Barta's bound for the Heisenberg model on an 11-site fragment of the honeycomb lattice

For 11 spins 1/2, H = Σ Sᵢ·Sⱼ over 11 bonds: 1–2, 2–3, 2–4, 3–5, 4–6, 5–7, 6–7, 6–9, 7–10, 8–9, 9–11. Bound the lowest energy E with total Sᶻ = 1/2, and the step from E to the lowest energy with Sᶻ = 3/2.

Bounds are rounded outwards (lower ones down, upper ones up) unless marked “about”. Errors and the step's range come from the printed bounds.

Rotating the sublattice {1,3,4,7,9} by π about z (Marshall) makes every exchange element −1/2, so E ≥ min Hψ/ψ for any ψ > 0 on the 462 configurations with 5 spins down. By Lieb–Mattis the ground state has spin (6 − 5)/2 = 1/2, so E is its energy. If a counts antiparallel bonds, ψ = 1 has Hψ/ψ = 2.75 − a. As a is at most 11 and averages 11×2×5×6/(11×10) = 6, −8.25 ≤ E ≤ −3.250.

Take ψ = tᵃ with t = 1.32. Exchanging an antiparallel bond's spins adds −½t^(the change in a) to the diagonal energy. The worst configuration at each a:
a | configurations | down spins of the worst | Hψ/ψ
11 | 1 | {1,3,4,7,9} | −2.75 − ½(5t⁻² + 4t⁻³ + 2t⁻⁴) ≥ −5.384
10 | 4 | {2,5,6,9,10} | −2.25 − ½(2 + t⁻¹ + 4t⁻² + 3t⁻³) ≥ −5.429
9 | 14 | {2,4,5,9,10} | −1.75 − ½(t + 2 + 2t⁻¹ + 4t⁻²) ≥ −5.316
8 | 60 | {1,3,6,7,9} | −1.25 − ½(t³ + 4 + 2t⁻¹ + t⁻²) ≥ −5.445
7 | 100 | {2,3,4,9,10} | −0.75 − ½(3t² + t + 3t⁻²) ≥ −4.885
6 | 112 | {1,5,6,7,9} | −0.25 − ½(t³ + 3t² + 2) ≥ −5.014
5 | 86 | {2,3,4,8,10} | 0.25 − ½(t³ + 4t²) ≥ −4.385
4 | 60 | {1,5,7,8,10} | 0.75 − ½(t⁴ + 3t²) ≥ −3.382
3 | 23 | {3,5,8,9,11} | 1.25 − ½(t⁴ + 2t³) ≥ −2.568
2 | 2 | {4,6,8,9,11} | 1.75 − ½(t⁴ + t³) ≥ −0.918
So E ≥ −5.445. Raising t worsens the row a = 8, and lowering it a = 10. Numerically, those values of a hold 27% and 10% of the true state's weight.

For comparison, H is the sum of the stars of 1, 2 and 3 bonds around {1,3,4,7,9}, with the minima −(1 + 2)/4, −(2 + 2)/4 and −(3 + 2)/4, so E ≥ −0.75 − 2×1 − 2×1.25 = −5.25.

The eigenvector certifies −4.61063 ≤ E ≤ −4.61062. Barta's and Rayleigh's bounds, each optimized, with parameters counted after symmetry and errors relative to that upper end:
  tᵃ (1 parameter): −5.440 (18%) and −4.372 (5.2%)
  a factor per bond and site (19 parameters): −4.880 (5.8%) and −4.509 (2.2%)
  + pairs at distance 2 (33 parameters, 0.1 s): −4.828 (4.7%) and −4.573 (0.82%)
  + all pairs (45 parameters, 0.1 s): −4.731 (2.6%) and −4.594 (0.36%)
Rayleigh's best t is about 1.588, and at its unrounded value Barta's bound is about −7.0.

With 4 spins down, such functions give [−4.356, −4.2665]. So by them alone the step lies between −4.356 + 4.594 = 0.238 and −4.2665 + 4.731 = 0.4645. That sector's eigenvector certifies [−4.26947, −4.26946], and the two eigenvectors narrow the difference to [0.34115, 0.34117].